Temple and Schur bounds for Cr₂Mn₂ as a centred triangle

Sites 1, 2 are Cr³⁺ (s = 3/2); sites 3, 4 are Mn²⁺ (s = 5/2). H = Σ J Sᵢ·Sⱼ over 6 bonds (model values, cm⁻¹):
J = 20 on 1–2
J = 16 on 2–4
J = 12 on 2–3
J = 4 on 1–3
J = 3 on 1–4
J = 2 on 3–4
Bound E(S), the lowest energy of total spin S, and find the ground state's spin.

Bounds are rounded outwards (lower ones down, upper ones up), and the squared elements w and the terms of Schur's sum are rounded up. Errors and differences come from the printed numbers.

With S(…) summing spins, H is H₀ = 4 S₁·S₃ + 2 S(1,3)·S₄ + 16 S(1,3,4)·S₂ plus V = 4 S₁·S₂ + S₁·S₄ − 4 S₂·S₃. If S(1,3) and S(1,3,4) have spins a and b, H₀ has Kambe's levels ε = a(a+1) − 7 b(b+1) + 8 S(S+1) − 63.75. Piece by piece,
  S₁·S(2,4) ≥ −(3/2)×(4 + 1) = −7.5
  3 S₁·S₂ ≥ −3×(3/2)×(3/2 + 1) = −11.25
  −4 S₂·S₃ ≥ −4×(3/2)×(5/2) = −15
Pairs in several pieces get their full J: 3 + 1 = 4 on 1–2. So V ≥ −7.5 − 11.25 − 15 = −33.75.

By Weyl, a sector's nth level is at least its nth ε − 33.75; ρ is this bound for n = 2. Its first Kambe state has ⟨H⟩ = η ≥ E, where each bond of V adds J × projection factors × the dot product of the groups it joins. V's squared elements w to other states follow from 6j symbols, and only nonzero ones are listed. Temple gives E ≥ η − Σw/(ρ − η) if η < ρ. The Schur complement gives E ≥ L if L < ρ and Σ w/(ε − 33.75 − L) ≤ η − L.

S = 5, 10 multiplets: (a, b) = (4, 13/2) at ε = −145, (3, 11/2) at −62, (4, 11/2) at −54, (2, 9/2) at 9, …
  η = −145 + 4×(3/13)×(−45/4) + 1×(3/8)×10 − 4×(5/13)×(−45/4) = −6985/52, between −134.327 and −134.3269, and ρ = −95.75.
  To (3, 11/2) at −62: w = (4 + 4)²×525/416 < 80.77
  To (4, 11/2) at −54: w = (3×4 − 5×4)²×175/5408 < 2.0711
  Temple: E ≥ −134.327 − 82.8411/38.5769 ≥ −136.48.
  Schur: L = −136.36 works, as 80.77/40.61 + 2.0711/48.61 ≤ 1.989 + 0.0427 = 2.0317 ≤ 2.033.

S = 4, 13 multiplets: (a, b) = (3, 11/2) at ε = −142, (4, 11/2) at −134, (2, 9/2) at −71, (3, 9/2) at −65, …
  η = −142 + 4×(7/44)×(−39/4) + 1×(7/24)×(15/2) − 4×(17/44)×(−39/4), between −130.949 and −130.948, and ρ = −167.75.
  To (4, 11/2) at −134: w = (3×4 − 11×1 + 3×4)²×975/30976 < 5.32
  To (2, 9/2) at −71: w = (4 + 4)²×768/385 < 127.7
  To (3, 9/2) at −65: w = (7×4 − 17×4)²×3/968 < 4.959
  To (4, 9/2) at −57: w = (4 + 4)²×45/6776 < 0.4251
  Temple fails, as η ≥ ρ.
  Schur: L = −167.91 works, as 5.32/0.16 + 127.7/63.16 + 4.959/69.16 + 0.4251/77.16 ≤ 33.25 + 2.022 + 0.072 + 0.006 = 35.35 ≤ 36.961.

S = 3, 15 multiplets: (a, b) = (2, 9/2) at ε = −135, (3, 9/2) at −129, (4, 9/2) at −121, (1, 7/2) at −76, …
  η = −135 + 4×(1/27)×(−33/4) + 1×(1/12)×5 − 4×(11/27)×(−33/4) = −4405/36, between −122.362 and −122.361, and ρ = −162.75.
  To (3, 9/2) at −129: w = (4 − 3×1 + 4)²×440/567 < 19.41
  To (1, 7/2) at −76: w = (4 + 4)²×63/32 = 126
  To (2, 7/2) at −72: w = (4 − 11×4)²×25/2592 < 15.44
  To (3, 7/2) at −66: w = (4 + 4)²×16/567 < 1.806
  Temple fails, as η ≥ ρ.
  Schur: L = −163.26 works, as 19.41/0.51 + 126/53.51 + 15.44/57.51 + 1.806/63.51 ≤ 38.059 + 2.355 + 0.269 + 0.029 = 40.712 ≤ 40.898.

S = 2, 14 multiplets: (a, b) = (1, 7/2) at ε = −124, (2, 7/2) at −120, (3, 7/2) at −114, (4, 7/2) at −106, …
  η = −124 + 4×(−3/14)×(−27/4) + 1×(−3/4)×(5/2) − 4×(1/2)×(−27/4) = −5969/56, between −106.59 and −106.589, and ρ = −153.75.
  To (2, 7/2) at −120: w = (3×4 − 7×1 + 3×4)²×81/448 < 52.26
  To (1, 5/2) at −75: w = (3×4 + 7×4)²×5/98 < 81.64
  To (2, 5/2) at −71: w = (4 + 4)²×3/28 < 6.858
  Temple fails, as η ≥ ρ.
  Schur: L = −154.88 works, as 52.26/1.13 + 81.64/46.13 + 6.858/50.13 ≤ 46.248 + 1.77 + 0.137 = 48.155 ≤ 48.29.

Diagonalization certifies −135.38284 ≤ E(5) ≤ −135.38283. Errors from that upper end, relative to η − E ≈ −134.3269 + 135.38283 = 1.05593, with Schur and Ritz keeping the lowest Kambe states exactly:
  Weyl: ≥ −178.75 (4107%)
  Temple: ≥ −136.48 (104%)
  1 state: ≥ −136.36 (93%), ≤ −134.3269 (100%)
  2 states: ≥ −135.408 (2.4%), ≤ −135.338 (4.2%)
  3 states: ≥ −135.3891 (0.59%), ≤ −135.362 (2.0%)
  5 states: ≥ −135.38288 (<0.01%), ≤ −135.38263 (0.019%)
Second-order perturbation theory, −134.3269 − 80.77/83 − 2.0711/91 ≈ −135.323, is too high by 5.7% of η − E.

For other spins Weyl gives E(1) ≥ −140.75 from (1, 5/2), E(0) ≥ −121.75 from (1, 3/2), E(6) ≥ −82.75 from (4, 13/2), and no less for the rest. Schur improves that to E(1) ≥ −140.05. That leaves S = 1, 2, 3, 4 and 5 open. With every sector diagonalized, E(5) ≤ −135.38283 and any other spin has E ≥ −133.928, so 5 is lowest, by at least 1.45483 cm⁻¹.